Raising a lower bound with batches of operators: 6 electrons in 5 orbitals of the singlet [N]ON with its N1–O–N3–H4 dihedral at 120°

The singlet H₂N₂O (SMILES [N]ON, with its heavy atoms numbered from the left), turned about its O–N3 bond so that the dihedral N1–O–N3–H4 is 120° (from 150°). Bond lengths in Å: O–N3 1.63; N3–H4 1.01. We keep 6 electrons in 5 localized RHF/def2-SVP orbitals, and freeze the other 18. Filled in the mean field: 1 = σ(N3–H4), 2 = σ(O–N3), 3 = sp(N3). Empty: 4 = σ*(O–N3), 5 = σ*(N3–H4).

Let a_p and b_p remove an up and a down electron from orbital p, and E_pq = a_p†a_q + b_p†b_q. Then H = Σ h_pq E_pq + ½ Σ (pq|rs) (E_pq E_rs − δ_qr E_ps) is defined by these rounded integrals, with h_pq = h_qp and (pq|rs) = (qp|rs) = (rs|pq). Any others are set to zero. That can drop small repulsion integrals, apart from their mean field, which we add to h. With that and the rounding, this H is only a model of the active space. Energies are in millihartree.
h11 = −3484, h22 = −3134, h33 = −3142, h44 = −2598, h55 = −2341, h12 = −132, h13 = −152, h14 = 53, h15 = −464, h23 = −117, h24 = 396, h25 = 4, h34 = 40, h35 = −18, h45 = −22
(11|11) = 785, (11|22) = 413, (11|33) = 536, (11|44) = 450, (11|55) = 680, (22|22) = 680, (22|33) = 448, (22|44) = 605, (22|55) = 382, (33|33) = 731, (33|44) = 491, (33|55) = 501, (44|44) = 598, (44|55) = 417, (55|55) = 657
(12|12) = 19, (13|13) = 39, (14|14) = 28, (15|15) = 163, (23|23) = 22, (24|24) = 189, (25|25) = 13, (34|34) = 34, (35|35) = 30, (45|45) = 21
(11|13) = 7, (11|14) = −3, (11|15) = 61, (11|23) = −7, (11|24) = −123, (11|25) = 22, (11|34) = 18, (11|35) = 28, (11|45) = 7, (22|12) = 32, (22|14) = −32, (22|15) = 83, (22|23) = 22, (22|24) = 72, (22|25) = −11, (22|34) = −34, (22|35) = −13, (22|45) = −11, (33|12) = 5, (33|13) = 42, (33|14) = 4, (33|15) = 134, (33|23) = 19, (33|24) = −135, (33|25) = −13, (33|34) = −9, (33|35) = 2, (33|45) = 30, (44|12) = 22, (44|13) = 6, (44|14) = −21, (44|15) = 108, (44|23) = 13, (44|24) = 15, (44|25) = −12, (44|34) = −22, (44|35) = −9, (55|12) = −4, (55|13) = 3, (55|15) = 16, (55|24) = −111, (55|25) = 19, (55|34) = 11, (55|35) = 23, (55|45) = 11
(12|13) = −5, (12|14) = −22, (12|15) = 15, (12|23) = 5, (12|24) = −6, (12|25) = 8, (12|34) = −8, (12|35) = −4, (12|45) = −14, (13|14) = 7, (13|15) = 14, (13|23) = 3, (13|24) = −5, (13|25) = −2, (13|35) = 24, (13|45) = 4, (14|15) = −6, (14|23) = −7, (14|25) = −12, (14|34) = 11, (14|35) = 4, (14|45) = 20, (15|23) = 2, (15|24) = −50, (15|25) = −12, (15|35) = −10, (15|45) = 8, (23|24) = −8, (23|34) = −25, (23|35) = −4, (24|25) = −9, (24|34) = −7, (24|35) = 2, (24|45) = −15, (25|35) = 4, (25|45) = −13, (34|35) = 7, (34|45) = 5

E₀ is the lowest energy of this finite-basis H for 6 electrons with total spin 0. ⟨H⟩ is linear in the moments γ_pq = ⟨E_pq⟩ and Γ(pq|rs) = ⟨E_pq E_rs⟩ − δ_qr γ_ps, the spin-free one- and two-electron reduced density matrices (RDMs). As H is real, we can take the state to be real, with γ_pq = γ_qp and Γ(pq|rs) = Γ(rs|pq) = Γ(qp|sr). Minimizing ⟨H⟩ over all values of the moments that meet a chosen set of necessary conditions is a semidefinite program, and gives a lower bound (the variational 2-RDM method, or bootstrap).

Our operators are the excitations E_pq, the triplet excitations M_pq = √6 b_p†a_q, the singlet pairs S_pq = b_q a_p + b_p a_q, the triplet pairs T_pq = √6 a_q a_p, the hole pairs S† and T†, and c_p = √2 a_p and c†. The square roots only clear fractions. Averaging a state over all directions of its spin leaves γ and Γ unchanged, so we always do so, for trial states too. Then γ and Γ determine the averages of our operators' products.

The N-representability conditions that we impose are:
- Sum rules, two for the number of electrons and one for the total spin: Σ γ_pp = 6, Σ_r Γ(pq|rr) = 5γ_pq and Σ_r Γ(pr|rq) = −γ_pq.
- Box bounds: 0 ≤ γ_pp ≤ 2, 0 ≤ Γ(pp|qq) ≤ 4, and any other γ is within ±1 and Γ within ±2.
- ⟨A†A⟩ ≥ 0 for each single operator A above.
- The square O†O has ⟨O†O⟩ ≥ 0 for every real combination O of the operators in a chosen basis, so that their moment matrix ⟨A†B⟩ is positive semidefinite. It has a block for each type of operator, and the constant 1 counts as type E. Complete blocks give the P (S, T), Q (S†, T†) and G (E, M) conditions.

This H is small enough to diagonalize, so we do that first. To make a trial state, we take the main kets of the exact lowest state, and optimize and round their amplitudes. This trial state, which we don't normalize, gives an upper bound. In its kets, pq creates the singlet pair a_p†b_q† + a_q†b_p†, and pp creates a_p†b_p†.
ψ = 200|11 22 33⟩ − 29|11 33 44⟩ − 17|22 33 55⟩ − 7|11 22 44⟩ − 5|11 23 44⟩ + 5|15 24 33⟩ − 4|11 22 55⟩ + 3|33 44 55⟩ − 2|11 22 34⟩ − 2|11 24 33⟩ + 2|11 33 45⟩ − 2|12 33 55⟩ − 2|13 22 55⟩ + 2|14 25 33⟩ − 2|22 33 44⟩ − |11 22 45⟩ − |12 33 44⟩
Its energy is U ≈ −11943.980, and its correlation energy, counted from its first ket, is 48. The orbitals hold 1.98, 1.96, 2.00, 0.05 and 0.02 electrons, each rounded separately. By the gap we mean U minus the lower bound, and by a gain or loss a rise or fall of the lower bound. We also solve with complete blocks beforehand, and use that bound and E₀ to judge our progress and decide when to stop.

We start from the 76 operators that come nearest to annihilating ψ, and add 4 by a quick search that, after each solve, takes the candidate with the highest estimated gain per operator. That gives this basis:
Block E: all but the constant, E11, E22, E33, E41, E42, E43 and E52
Block M: all but M41, M42, M43, M51 and M53
Block S: all but S11, S12, S13, S22, S23 and S33
Block S†: all but S45† and S55†
Block T: all but T12, T13 and T23
Block T†: all but T25† and T45†
Block c: c4, c5
Block c†: c1†, c2†, c3†
The bound is then −11987.1.

For a large molecule, one solve for each operator is too slow, so here we add batches of up to 4. A candidate is an operator or small group that would give its block a negative eigenvalue at the minimizer, and its square is that of the lowest eigenvector. In each round we shortlist up to 80 candidates, by cheap estimates that use ψ. Choices are made before rounding, and ties or very near ties are broken arbitrarily. Gains, losses and computed bounds follow from the rounded gaps, so a very small gain or loss shows as zero. Moments, matrix entries, weights and other diagnostics are each rounded from unrounded values, so they can disagree in the last digits, or show as zero when small. Numbers are computed in floating point unless they are called proved. Proved bounds are rounded outwards, and the windows between them come from the printed numbers, as do percentages. By the minimizer we mean the optimal moments, taken near their analytic centre if they aren't unique.

If a square averages to −v at the minimizer, forcing it up to zero should raise the bound by about kv²/2, where k is its stiffness. A new operator often gains more than that, since it allows other squares too. One extra solve gives the stiffness of every square: 1/k = gᵀ(∇²Φ)⁻¹g, where g is the gradient of that average with respect to the independent moments, and Φ = −μ Σ log det is the interior-point solver's barrier, summed over the blocks and scalar inequalities, at the central path's point with μ = gap/200.

Candidates can overlap, if they push the minimizer the same way. With C_ij = g_iᵀ(∇²Φ)⁻¹g_j, the overlap of two is C_ij/√(C_ii C_jj), and a batch's joint estimate is the maximum of w·v − wᵀCw/2 over weights w ≥ 0. We fill batches in several ways: by violation per operator, by estimate per operator, by whatever adds most to the joint estimate per operator, and by estimate within each of the two most promising blocks, if that gives a full batch that is new. To offset the factors √6, we divide the violations in blocks M, T and T† by 3 before comparing them. We then solve again for each batch and keep the best. The gains of single candidates and pairs are shown only for comparison, and the pairs are mostly those with the lowest and highest overlaps.

The dual solution is a certificate: it writes ⟨H⟩ as the bound plus nonnegative terms, such as weighted squares. A term's slack is its value in ψ, so the slacks add up to the gap and show where the bound, or ψ, falls short. In a tight certificate, an operator's square can therefore have a large weight only if the operator nearly annihilates ψ. A certificate's split into squares isn't unique, so squares that we quote in different places can come from different splits.

Round 1. The gap is 43.1.
Slack in each block or other part of the certificate, leaving out any that rounds to zero: E 22.6, M 10.9, S 1.8, S† 6.9, T† 0.9.
Terms with most slack, taking at most one from each block: the square of E15 − 0.33 E24 + 0.24 E51 − 0.11 E25 + … with weight 341 has 18; the square of M14 + 0.26 M24 − 0.22 M25 − 0.2 M45 + … with weight 86 has 7.
The candidates in any of the batches:
add | lowest eigenvector of the enlarged matrix | eigenvalue −v | eigenvector's square in ψ | k | kv²/2 | gain
E22 | 0.8 E15 − 0.4 E55 + 0.3 E12 + 0.03 E22 + … | −0.0026 | 0.020 | 18000 | 0.1 | 0.3
E41 | 0.4 E35 + 0.4 E45 + 0.4 E14 + 0.07 E41 + … | −0.0077 | 0.020 | 3900 | 0.1 | 0.5
E42 | 0.6 E24 − 0.6 E15 − 0.3 E25 + 0.2 E42 + … | −0.10 | 0.052 | 960 | 4.8 | 7.9
E43 | 0.7 E25 + 0.4 E34 + 0.4 E35 + 0.1 E43 + … | −0.027 | 0.034 | 200 | 0.1 | 0.7
M43 | 0.6 M34 + 0.5 M35 + 0.4 M15 − 0.07 M43 + … | −0.021 | 0.025 | 620 | 0.1 | 0.4
M51 | 0.9 M15 − 0.2 M51 − 0.1 M14 − 0.1 M24 + … | −0.19 | 0.077 | 220 | 4.0 | 9.1
S11 | S55 + 0.2 S11 + 0.2 S44 − 0.09 S45 + … | −0.14 | 0.049 | 500 | 4.9 | 7.6
S45† | 0.6 S12† + 0.5 S22† − 0.4 S33† − 0.2 S45† + … | −0.11 | 0.079 | 140 | 0.8 | 3.3
S55† | 0.8 S11† + 0.5 S33† + 0.2 S55† + 0.1 S22† + … | −0.18 | 0.075 | 490 | 7.9 | 12.5
Some pairs of them:
one | other | overlap | gain from both
E41 | E42 | −0.55 | 14.2
E42 | M43 | 0.04 | 8.2
E43 | S45† | 0.67 | 3.6
M51 | S11 | 0.79 | 10.2
The batches:
filled by | candidates | sum of estimates | joint estimate | gain
most violated | S55†; S11; S45†; E42 | 18.4 | 19 | 34.7
highest estimates | S55†; E42; S11; M51 | 21.6 | 19 | 29.0
best joint estimate | S55†; E42; E41; M43 | 12.9 | 22 | 29.9
block E only | E42; E41; E43; E22 | 5.1 | 8.1 | 15.7
We keep E42, S11, S45† and S55†. To see why E24 and E42 go together, note that E24|11 33 44⟩ = E42|11 22 33⟩. These kets have amplitudes −29 and 200 in ψ, so they cancel in E24 + 0.14 E42. Its square averages to 0.0051 in ψ, against 0.046 for E24 alone. The new certificate has E42 in the square of E24 − 0.66 E15 − 0.25 E32 + 0.19 E42 + …, with weight 175, and its cross terms with E42 supply −43 of the coefficient −100 of Γ(15|24) in ⟨H⟩.

Round 2. The gap is 8.35.
The candidates in any of the batches:
add | eigenvector | −v | in ψ | k | kv²/2 | gain
1 | 0.8 E24 + 0.5 E15 + 0.2 E34 + 0.07 + … | −0.0041 | 0.0055 | 28000 | 0.24 | 0.48
E11, E22 | 0.5 E24 + 0.4 E44 − 0.4 E55 + 0.4 E22 + … | −0.015 | 0.0033 | 11000 | 1.2 | 2.44
E41 | 0.5 E45 + 0.5 E35 − 0.4 E25 + 0.06 E41 + … | −0.0063 | 0.010 | 15000 | 0.30 | 0.61
M42 | 0.7 M24 − 0.5 M44 − 0.3 M34 − 0.1 M42 + … | −0.021 | 0.012 | 1800 | 0.40 | 0.68
M42, M51 | 0.7 M24 − 0.6 M15 − 0.3 M34 − 0.2 M44 + … | −0.050 | 0.017 | 370 | 0.46 | 1.28
S12 | 0.6 S55 + 0.5 S45 − 0.4 S25 − 0.08 S12 + … | −0.010 | 0.012 | 5300 | 0.27 | 0.35
S13 | 0.9 S55 − 0.3 S15 + 0.2 S25 − 0.03 S13 + … | −0.0016 | 0.0049 | 37000 | 0.05 | 0.13
S22 | 0.7 S44 + 0.5 S24 + 0.4 S55 + 0.1 S22 + … | −0.031 | 0.011 | 2000 | 1.0 | 1.36
S33 | S55 + 0.2 S44 + 0.1 S45 + 0.04 S33 + … | −0.0060 | 0.0077 | 10000 | 0.18 | 0.37
T25† | 0.7 T24† − 0.4 T15† + 0.4 T14† − 0.3 T25† + … | −0.0072 | 0.0051 | 9300 | 0.24 | 0.51
Some pairs of them:
one | other | overlap | gain from both
E11, E22 | E41 | −0.14 | 2.59
E11, E22 | M42, M51 | −0.27 | 3.70
E11, E22 | S22 | 0.52 | 2.56
E41 | M42, M51 | 0.46 | 1.58
The batches:
filled by | candidates | sum of estimates | joint estimate | gain
most violated | S22; S12; M42, M51 | 1.73 | 1.8 | 2.55
highest estimates | S22; E11, E22; M42 | 2.60 | 1.9 | 2.93
best joint estimate | S22; M42; T25†; S12 | 1.91 | 1.9 | 2.48
block E only | E11, E22; E41; 1 | 1.74 | 1.8 | 2.96
block S only | S22; S12; S33; S13 | 1.50 | 1.3 | 2.43
We keep the constant, E11, E22 and E41. The sum E11 + E55 counts the electrons in σ(N3–H4) and σ*(N3–H4) together, and that number fluctuates much less than its parts: its variance is 0.0026 in ψ, against 0.031 for E11 alone. The new certificate has E11 in the square of E15 − 0.87 E55 − 0.84 E11 + 1.18 + …, with weight 132, and its cross terms with E11 supply −222 of the coefficient −928 of γ15 in ⟨H⟩.

Round 3. The gap is 5.39.
The candidates in any of the batches:
add | eigenvector | −v | in ψ | k | kv²/2 | gain
E52 | 0.5 E24 + 0.4 E15 + 0.4 E45 − 0.03 E52 + … | −0.0013 | 0.0045 | 83000 | 0.07 | 0.17
M41 | 0.7 M45 − 0.4 M31 − 0.3 M21 + 0.02 M41 + … | −0.0014 | 0.024 | 3400 | <0.01 | 0.01
M42, M51 | 0.7 M15 − 0.7 M24 − 0.2 M35 + 0.1 M42 + … | −0.066 | 0.013 | 460 | 1.0 | 1.17
M53 | 0.9 M35 − 0.4 M45 + 0.2 M25 − 0.03 M53 + … | −0.0031 | 0.0091 | 4100 | 0.02 | 0.04
S12 | 0.9 S55 + 0.3 S45 − 0.2 S25 − 0.05 S12 + … | −0.0016 | 0.0060 | 10000 | 0.01 | 0.03
S13 | S55 − 0.2 S24 − 0.1 S45 − 0.025 S13 + … | −0.0011 | 0.0041 | 26000 | 0.02 | 0.03
S22 | 0.8 S55 + 0.6 S44 + 0.2 S15 + 0.1 S22 + … | −0.011 | 0.0089 | 1400 | 0.08 | 0.11
S33 | S55 − 0.2 S24 + 0.2 S44 + 0.04 S33 + … | −0.0048 | 0.0049 | 13000 | 0.15 | 0.16
Some pairs of them:
one | other | overlap | gain from both
M41 | M53 | 0.36 | 0.05
M53 | S22 | −0.13 | 0.17
S12 | S22 | 0.15 | 0.15
S13 | S33 | 0.53 | 0.22
The batches:
filled by | candidates | sum of estimates | joint estimate | gain
most violated | M42, M51; S22; S33 | 1.23 | 1.2 | 1.59
highest estimates | M42, M51; S33; S22 | 1.23 | 1.2 | 1.59
best joint estimate | M42, M51; S33; E52 | 1.22 | 1.3 | 1.61
block M only | M42, M51; M53; M41 | 1.02 | 1.0 | 1.29
block S only | S33; S22; S13; S12 | 0.26 | 0.18 | 0.51
We keep E52, M42, M51 and S33.

Round 4. The gap is 3.78.
Slack by part: E 1.81, M 0.70, S 0.26, S† 0.72, T† 0.29.
Terms with most slack: the square of E11 + 0.96 E55 − 0.79 E12 − 0.99 + … with weight 65 has 0.8; the square of M22 − 0.62 M55 − 0.44 M32 + 0.38 M31 + … with weight 35 has 0.34; the square of S55 + 0.15 S44 − 0.13 S24 + 0.09 S11 + … with weight 61 has 0.26.
The candidates in any of the batches:
add | eigenvector | −v | in ψ | k | kv²/2 | gain
E43 | 0.6 E24 − 0.5 E34 − 0.4 E25 − 0.05 E43 + … | −0.0029 | 0.0014 | 35000 | 0.15 | 0.34
M43 | 0.6 M24 − 0.5 M15 − 0.4 M34 + 0.04 M43 + … | −0.0056 | 0.0029 | 5100 | 0.08 | 0.16
M53 | 0.7 M15 − 0.5 M35 − 0.4 M24 + 0.03 M53 + … | −0.0036 | 0.0032 | 8900 | 0.06 | 0.09
S12 | 0.9 S55 + 0.4 S45 + 0.2 S44 − 0.04 S12 + … | −0.0022 | 0.0031 | 17000 | 0.04 | 0.07
S22 | 0.7 S55 + 0.6 S44 + 0.1 S22 + 0.08 S15 + … | −0.013 | 0.0045 | 1700 | 0.14 | 0.19
Some pairs of them:
one | other | overlap | gain from both
E43 | M53 | 0.23 | 0.40
E43 | S12 | 0.10 | 0.41
M43 | S12 | −0.07 | 0.23
M53 | S22 | −0.17 | 0.30
The batches:
filled by | candidates | sum of estimates | joint estimate | gain
most violated | S22; E43; S12; M43 | 0.41 | 0.42 | 0.72
highest estimates | S22; E43; M43; M53 | 0.43 | 0.46 | 0.75
best joint estimate | S22; E43; M43; M53 | 0.43 | 0.46 | 0.75
We keep E43, M43, M53 and S22.

With 16 operators added, the bound is −11947.01 and the gap is 3.03. We stop here, because little is left to gain in this way.

To judge what completing one block would gain, we can add up kv²/2 over the negative eigenvectors that it would have at the last minimizer:
block | lowest eigenvalue | Σ kv²/2 | gain
E | 0 | 0 | 0.00
M | −0.00081 | 0.01 | 0.02
S | −0.0026 | 0.07 | 0.09
T | 0.0025 | 0 | 0.00
T† | −0.0030 | 0.12 | 0.26
Completing every block, which gives all of P, Q and G, would leave a gap of 2.651. Adding the T1 and T2 conditions as well, ⟨O†O + OO†⟩ ≥ 0 for every cubic O, would leave 0.693.

The sum-of-squares certificate for the conditions that we chose, rounded to rational numbers and verified in exact arithmetic, proves E₀ ≥ −11947.02. These are some of its main squares:
weight | operator | slack
424 | E15 − 0.14 E55 − 0.14 E24 + 0.39 + … | 0.24
302 | E24 + 0.24 E22 + 0.2 E44 − 0.23 + … | 0.21
106 | E11 + 0.99 E55 − 0.63 E12 − 1.12 + … | 0.72
93 | S11† + 0.22 S15† + 0.16 S22† + 0.09 S55† + … | 0.12
62 | M24 − 0.49 M22 − 0.47 M44 − 0.15 M42 + … | 0.12
46 | S22† − 0.36 S34† + 0.34 S24† + 0.15 S44† + … | 0.05
Since E15 puts an electron into the nearly full σ(N3–H4), it nearly annihilates ψ, and its square averages to only 0.018 there.
The sum E22 + E44 counts the electrons in σ(O–N3) and σ*(O–N3) together, and that number fluctuates much less than its parts: its variance is 0.0070 in ψ, against 0.084 for E22 alone.
The sum E11 + E55 counts the electrons in σ(N3–H4) and σ*(N3–H4) together, and that number fluctuates much less than its parts: its variance is 0.0026 in ψ, against 0.034 for E55 alone.

With the trial state, we have proved −11947.02 ≤ E₀ ≤ −11943.97, a window of 3.05, or 6.4% of ψ's correlation energy. Our earlier diagonalization gave E₀ ≈ −11944.67, so the lower bound is off by 2.35 and the upper by 0.70.